Exact dimer ground states of a spin-½ chain with two dimers per cell

Each cell n ∈ ℤ has spins aₙ, bₙ, cₙ and dₙ of length ½ (ħ = 1), in that order. With Tₙ = aₙ + bₙ and Uₙ = cₙ + dₙ,

H = D + λV, D = Σₙ [0.5 Tₙ² + 0.5 Uₙ²], V = Σₙ [aₙ₊₁·Tₙ + 2 bₙ·Uₙ].

Singlets on these dimers have energy 0. Bracket the range −λ₋ ≤ λ ≤ λ₊ in which no state is lower.

Bounds are rounded outwards (lower ones down, upper ones up), but values after ≈ are rounded to the nearest. Percentages come from the printed bounds.

If C is a spin, or a sum of spins, outside a dimer of total spin T, and has length at most ℓ, then −r T²/2 ≤ C·T ≤ ℓ T²/2, with r = 1 for ℓ = ½ and ℓ + 1 otherwise, the triplet being the worst case. H ≥ 0 as long as each dimer's term in D pays for its terms in λV.

For λ > 0, the terms of V, grouped by dimer, obey aₙ₊₁·Tₙ ≥ −Tₙ²/2 and 2 bₙ·Uₙ ≥ −2 Uₙ²/2, so λ₊ ≥ 1/2. H is also the sum of the translates of

(1/6) T₁² + (1/3) T₂² + (1/6) U₁² + (1/3) U₂² + λ[0.5 a₂·T₁ + 0.5 a₃·T₂ + (2/3) b₁·U₁ + (4/3) b₂·U₂],

which on a₁…a₃ first turns negative at |λ| = 0.6680 for total spin ½, 0.6708 for 3/2, 0.8005 for 5/2 and 2.4918 for 7/2 (and no sooner for any other), so λ₊ ≥ 0.668.

Any state with ⟨λV⟩ < 0 wins once |λ| > ⟨D⟩/|⟨V⟩|. Trial states that gained little or nothing are left out. As a product state that repeats every two cells, couple a₁ with a₂ to a singlet, so that ⟨a₁·a₂⟩ = −3/4; couple c₁ + d₁ (spin 1) with b₁ to total spin ½, pointing up, so that, for example, ⟨b₁·c₁⟩ = −1/2, ⟨cᶻ₁⟩ = 1/3 and ⟨bᶻ₁⟩ = −1/6; likewise c₂ + d₂ with b₂, pointing up. Per cell this has ⟨D⟩ = 7/4 and ⟨V⟩ = −19/8, so λ₊ ≤ 14/19 ≈ 0.7368. The best state of a finite run, with singlets elsewhere, gives λ₊ ≤ 0.7088 on a₁…d₂ (total spin 0) and 0.6946 on a₁…b₃ (0). Matrix-product states of bond dimension χ give λ₊ ≤ 1.6309/2.3541 ≤ 0.6928 (χ = 4) and 1.5782/2.2945 ≤ 0.6879 (χ = 8). The shares printed above for a₁…a₃ are rounded, so its optimized bound below is higher. Sharing each term among its copies in a cluster, equally or optimally, gives these lower bounds on λ₊:

best cluster tried of each length | equal shares | optimized | short of 0.6879 by | time
a₁…a₂ | 0.628 | 0.628 | 8.7% | 0.02 s
a₁…b₂ | 0.586 | 0.629 | 8.6% | 0.03 s
a₁…c₂ | 0.586 | 0.629 | 8.6% | 0.03 s
a₁…d₂ | 0.618 | 0.629 | 8.6% | 0.04 s
a₁…a₃ | 0.628 | 0.670 | 2.6% | 0.08 s
d₁…a₄ | 0.628 | 0.670 | 2.6% | 0.2 s
a₁…c₃ | 0.604 | 0.670 | 2.6% | 0.6 s
a₁…d₃ | 0.638 | 0.670 | 2.6% | 4 s

So 0.67 ≤ λ₊ ≤ 0.6879. The lower bound comes from the row a₁…a₃, and the upper from the state with χ = 8, by separate certificates that are not printed.

For λ < 0, the terms of −V, grouped by dimer, obey −aₙ₊₁·Tₙ ≥ −(1/2) Tₙ²/2 and −2 bₙ·Uₙ ≥ −Uₙ²/2, so λ₋ ≥ 1. H is also the sum of the translates of

0.5 T₁² + 0.5 U₁² + λ[a₂·T₁ + 2 b₁·U₁],

which on a₁…a₂ first turns negative at |λ| = 1.3944 for total spin ½, 1.1444 for 3/2 and 1.3333 for 5/2, so λ₋ ≥ 1.144.

As a product state that repeats every cell, point a₁, b₁, c₁, d₁ up. Per cell this has ⟨D⟩ = 2 and ⟨V⟩ = 3/2, so λ₋ ≤ 4/3. Finite runs give λ₋ ≤ 1.2808 on a₁…d₁ (total spin 1), 1.2231 on a₁…b₂ (1), 1.2181 on a₁…d₂ (0) and 1.1925 on a₁…b₃ (0). Matrix-product states give λ₋ ≤ 1.2984/1.0998 ≤ 1.1806 (χ = 8) and 1.3030/1.1064 ≤ 1.1777 (χ = 16). Clusters give these lower bounds on λ₋:

best cluster tried of each length | equal shares | optimized | short of 1.1777 by | time
a₁…a₂ | 1.144 | 1.144 | 2.9% | 0.02 s
a₁…b₂ | 1.068 | 1.145 | 2.8% | 0.02 s
a₁…c₂ | 1.068 | 1.145 | 2.8% | 0.03 s
a₁…d₂ | 1.110 | 1.145 | 2.8% | 0.04 s
a₁…a₃ | 1.144 | 1.164 | 1.2% | 0.05 s
d₁…a₄ | 1.144 | 1.164 | 1.2% | 0.1 s
a₁…c₃ | 1.095 | 1.164 | 1.2% | 0.4 s
a₁…d₃ | 1.130 | 1.166 | 0.99% | 4 s

So 1.166 ≤ λ₋ ≤ 1.1777. The lower bound comes from the row a₁…d₃, and the upper from the state with χ = 16, by separate certificates that are not printed.